Bound states of a tree with six attractive vertices and three leads

The wires are HI, KL of length 1; AB, CD, GH of length 2; BC, DE, DF, DG, HJ, IK, JM of length 3. Half-infinite leads start at D, K and L. A continuous ψ has the energy ∫ψ′² + Σαψ(vertex)², with α = −2 at A, H and L; α = −1 at C, F and I; α = 0 at D; α = 1 at B, E, G, J, K and M. Count the levels λ = −κ² below the continuum, and bound them.

Bounds on λ and κ are rounded outwards (lower ones down, upper ones up), and for the supersolution κ coth κℓ is rounded down and κ/sinh κℓ up. Percentages and factors come from the printed bounds, and are rounded up.

For given vertex values, named after the vertices, the least energy is approached with ψ linear on the wires and nearly constant on the leads:

−3A²/2 + 11B²/6 − C²/6 + 3D²/2 + 4E²/3 − 2F²/3 + 11G²/6 − H²/6 + I²/3 + 5J²/3 + 7K²/3 − L² + 4M²/3 − AB − 2BC/3 − CD − 2DE/3 − 2DF/3 − 2DG/3 − GH − 2HI − 2HJ/3 − 2IK/3 − 2JM/3 − 2KL
= −(3/2)(A + B/3)² + 2(B − C/6)² − (2/9)(C + 9D/4)² + (4/3)(E − D/4)² − (2/3)(F + D/2)² + (65/24)(D − 8G/65)² + (233/130)(G − 65H/233)² − (L + K)² + (10/3)(K − I/10)² + (3/10)(I − 10H/3)² − (848/233)(H + 233J/2544)² + (12953/7632)(J − 2544M/12953)² + (49268/38859)M².

With five negative squares, there are exactly five negative levels.

Cutting every wire at its midpoint lowers all levels, and forcing ψ = 0 at a vertex's neighbours raises the lowest. Either way, each attractive vertex is left at the centre of a star, whose κ solves one equation.

vertex | cut star | pinned star
A | κ[tanh(κ)] = 2, κ ≤ 2.066 | κ[coth(2κ)] = 2, κ ≥ 1.99
C | κ[tanh(κ) + tanh(3κ/2)] = 1, κ ≤ 0.714 | κ[coth(2κ) + coth(3κ)] = 1, κ ≥ 0.323
F | κ[tanh(3κ/2)] = 1, κ ≤ 1.082 | κ[coth(3κ)] = 1, κ ≥ 0.994
H | κ[tanh(κ/2) + tanh(κ) + tanh(3κ/2)] = 2, κ ≤ 0.96 | κ[coth(κ) + coth(2κ) + coth(3κ)] = 2, κ ≥ 0.293
I | κ[tanh(κ/2) + tanh(3κ/2)] = 1, κ ≤ 0.816 | unbound: Σ1/ℓ = 4/3 ≥ 1
L | κ[1 + tanh(κ/2)] = 2, κ ≤ 1.279 | κ[1 + coth(κ)] = 2, κ ≥ 0.796

So −4.27 ≤ λ₁ ≤ −3.96.

For given vertex values, the least energy plus κ²∫ψ² is a quadratic form. Its matrix Q has the diagonal α + κ×(leads) + Σκ coth κℓ and the off-diagonals −κ/sinh κℓ. At κ = 2.01, (κ coth κℓ, κ/sinh κℓ) is (2.083, 0.549) for ℓ = 1; (2.011, 0.073) for ℓ = 2; (2.010, 0.010) for ℓ = 3. Rounded down and applied to (20, 1, 1, 1, 1, 1, 1, 1, 1, 1, 1, 1, 1), Q gives

A: 0.011×20 − 0.073×1 = 0.147
B: 5.021×1 − 0.073×20 − 0.010×1 = 3.551
C: 3.021×1 − 0.010×1 − 0.073×1 = 2.938
D: 10.051×1 − 0.073×1 − 0.010×(1 + 1 + 1) = 9.948
E: 3.010×1 − 0.010×1 = 3
F: 1.010×1 − 0.010×1 = 1
G: 5.021×1 − 0.010×1 − 0.073×1 = 4.938
H: 4.104×1 − 0.073×1 − 0.549×1 − 0.010×1 = 3.472
I: 3.093×1 − 0.549×1 − 0.010×1 = 2.534
J: 5.020×1 − 0.010×(1 + 1) = 5
K: 7.103×1 − 0.010×1 − 0.549×1 = 6.544
L: 2.093×1 − 0.549×1 = 1.544
M: 3.010×1 − 0.010×1 = 3

Such a positive vector with no negative row (a supersolution) makes Q positive semidefinite, so λ₁ ≥ −4.0401. In general Q has one negative pivot for each level below −κ². Take the pivots from A to M.

At κ = 2 they are 0.0013, 1.00, 3.00, 10.0, 3.00, 1.00, 5.00, 4.07, 3.00, 5.00, 7.07, 2.03, 3.00, and at 1.999 the negative one is B's −11, so −4.0000 ≤ λ₁ ≤ −3.9960.
At κ = 0.997 they are −0.965, 3.12, 1.03, 4.96, 2.00, 1.1×10⁻⁵, 2.67, 1.32, 0.763, 2.99, 4.30, 0.139, 2.00, and at 0.996 the negative ones are A's −0.97 and F's −0.00097, so −0.9941 ≤ λ₂ ≤ −0.9920.
At κ = 0.92 they are −1.03, 2.98, 0.890, 4.57, 1.92, −0.076, 2.89, 1.13, 0.523, 2.83, 4.09, 0.0015, 1.92, and at 0.919 the negative ones are A's −1.0, F's −0.077 and L's −0.00025, so −0.8464 ≤ λ₃ ≤ −0.8445.
At κ = 0.791 they are −1.14, 2.77, 0.658, 3.89, 1.80, −0.201, 2.66, 0.823, 0.014, 0.725, −1.70, 0.471, 1.77, and at 0.79 the negative ones are A's −1.1, F's −0.20, J's −0.22 and L's −0.036, so −0.6257 ≤ λ₄ ≤ −0.6241.
At κ = 0.421 they are −1.39, 2.25, 0.077, −0.049, 2.87, 0.209, 0.379, −0.358, 3.19, 2.02, 2.95, −0.840, 1.46, and at 0.42 the negative ones are A's −1.4, D's −0.099, F's −0.039, I's −6.2 and L's −0.84, so −0.17725 ≤ λ₅ ≤ −0.17640.

Against those upper bounds, κ² of the deepest cut stars overstates the binding energies by at most 6.9%, 65%, 39%, 48% and a factor of 3.8, and the supersolution, with κ set just above the numerical ground state's, overstates the first by at most 1.2%.